Lowest energy at 3/2 flux quanta per cell in an oblique lattice with plane group p2

A spinless charge in the infinite plane has H = (−i∇ − A)² + V, with

V = 0.3 C₁ − 0.2 C₂
C₁ = cos x
C₂ = cos y

The coordinates are the phases bᵢ·r of the cell's reciprocal basis, so ∇² = ∂x² + 0.5∂x∂y + 1.5∂y², with energies in units of ħ²b₁²/2m. Reciprocal vectors G = (h, j) have integer entries, and |G|² = h² + 0.5hj + 1.5j². Lengths are in units of 1/b₁. The field B = curl A is uniform, and B times the cell's area is 2π × 3/2. Bound the bottom E₀ of the spectrum.

Bounds are rounded outwards (lower ones down, upper ones up) unless marked ≈, and the factors exp(−X/2) and √(1 − exp(−X)) below are rounded up. Percentages come from the printed numbers.

The cell's area is 4π²/√1.4375, so B ≈ 0.2862301, and without V the Landau levels are (2n + 1)B. Term by term, V ≥ v = −(0.3×1 + 0.2×1) = −0.5. Hence E₀ ≥ B + v ≥ −0.214. By the diamagnetic inequality, E₀ is also at least its value with no field, which plane waves put above −0.057. To mix the two, let K = (−i∇ − A)² ≥ B and write H = 0.6K + (0.4K + V). The bracket is at least the bottom of −0.4∇² + V, which plane waves put above −0.126. So E₀ ≥ 0.6B − 0.126 ≥ 0.045, better than either.

Let P project on the lowest Landau level. It turns a wave exp(iG·r) into exp(−X/2) times a unitary, with X = |G|²/2B. These are the waves of V and V²:

wave | G² | sum of coefficients' sizes ≤ | X | exp(−X/2) ≤
C₁ | 1 | 1 | 1.747 | 0.418
C₂ | 1.5 | 1 | 2.62 | 0.270
C₃ = cos(x − y) | 2 | 1 | 3.49 | 0.175
C₄ = cos(x + y) | 3 | 1 | 5.24 | 0.073
C₅ = cos 2x | 4 | 1 | 6.99 | 0.031
C₆ = cos 2y | 6 | 1 | 10.5 | 0.006

So ‖PVP‖ ≤ 0.3×0.418 + 0.2×0.27 = 0.1794. Each wave leaks out of the level with amplitude √(1 − exp(−X)), so the squared coupling to higher levels is at most (0.3×0.909 + 0.2×0.963)² ≤ 0.2166. It's also at most ‖PV²P‖, and
V² = 0.065 − 0.06 C₃ − 0.06 C₄ + 0.045 C₅ + 0.02 C₆
makes that at most 0.065 + 0.06×0.175 + 0.06×0.073 + 0.045×0.031 + 0.02×0.006 ≤ 0.0814. The two blocks of H are at least B − 0.1794 ≥ 0.1068 and 3B + v ≥ 0.3586. The 2×2 matrix with that diagonal and squared coupling 0.0814 gives E₀ ≥ −0.080, which is no improvement. From above, the level's Gaussian state damps each wave by exp(−X). Centred at (1, 0)π, where C₁ ≈ −1.00 and C₂ ≈ 1.00, it gives E₀ ≤ 0.220.

The unitaries for (1, 0) and (0, 1) commute up to exp(±2πi × 2/3), so they reduce to 3×3 clock and shift matrices, times phases exp(iθ₁) and exp(iθ₂). Now let P keep N levels. At each θ, Ritz's method gives an upper bound. Any E < (2N + 1)B + v is a lower one if no eigenvalue falls below it on subtracting [PV²P − (PVP)²]/[(2N + 1)B + v − E] (Schur). The best state's energy is stationary in θ, so a grid of half-spacing δ misses it by at most ½Σ|V(G)|(|h| + |j|)²δ² ≈ 0.250δ², an allowance that the lower bounds include.

N | (2N + 1)B + v | E₀ ≥ | E₀ ≤ | width/(B − E₀) | allowance for θ | time
1 | 0.36 | 0.014 | 0.153 | 84% | 0.00085 | 88 ms
2 | 0.93 | 0.095 | 0.152 | 35% | 0.00085 | 68 ms
4 | 2.08 | 0.1194 | 0.1269 | 4.5% | 9.4×10⁻⁵ | 0.2 s
8 | 4.37 | 0.12130 | 0.12142 | 0.073% | 1.0×10⁻⁵ | 0.4 s
20 | 11.24 | 0.121317 | 0.121329 | 0.0073% | 1.0×10⁻⁵ | 1.1 s

So 0.121317 ≤ E₀ ≤ 0.121329, and the lattice lowers the energy by between 0.164901 and 0.164914. The lowest level's upper bound alone finds 81% of the proved 0.164901. At other fields:

flux quanta | B | E₀ | B − E₀
0 | 0 | [−0.057, −0.056] | [0.056, 0.057]
1 | 0.1908 | [0.049, 0.050] | [0.140, 0.142]
3/2 | 0.2862301 | [0.121317, 0.121329] | [0.164901, 0.164914]
4 | 0.7633 | [0.499, 0.501] | [0.262, 0.265]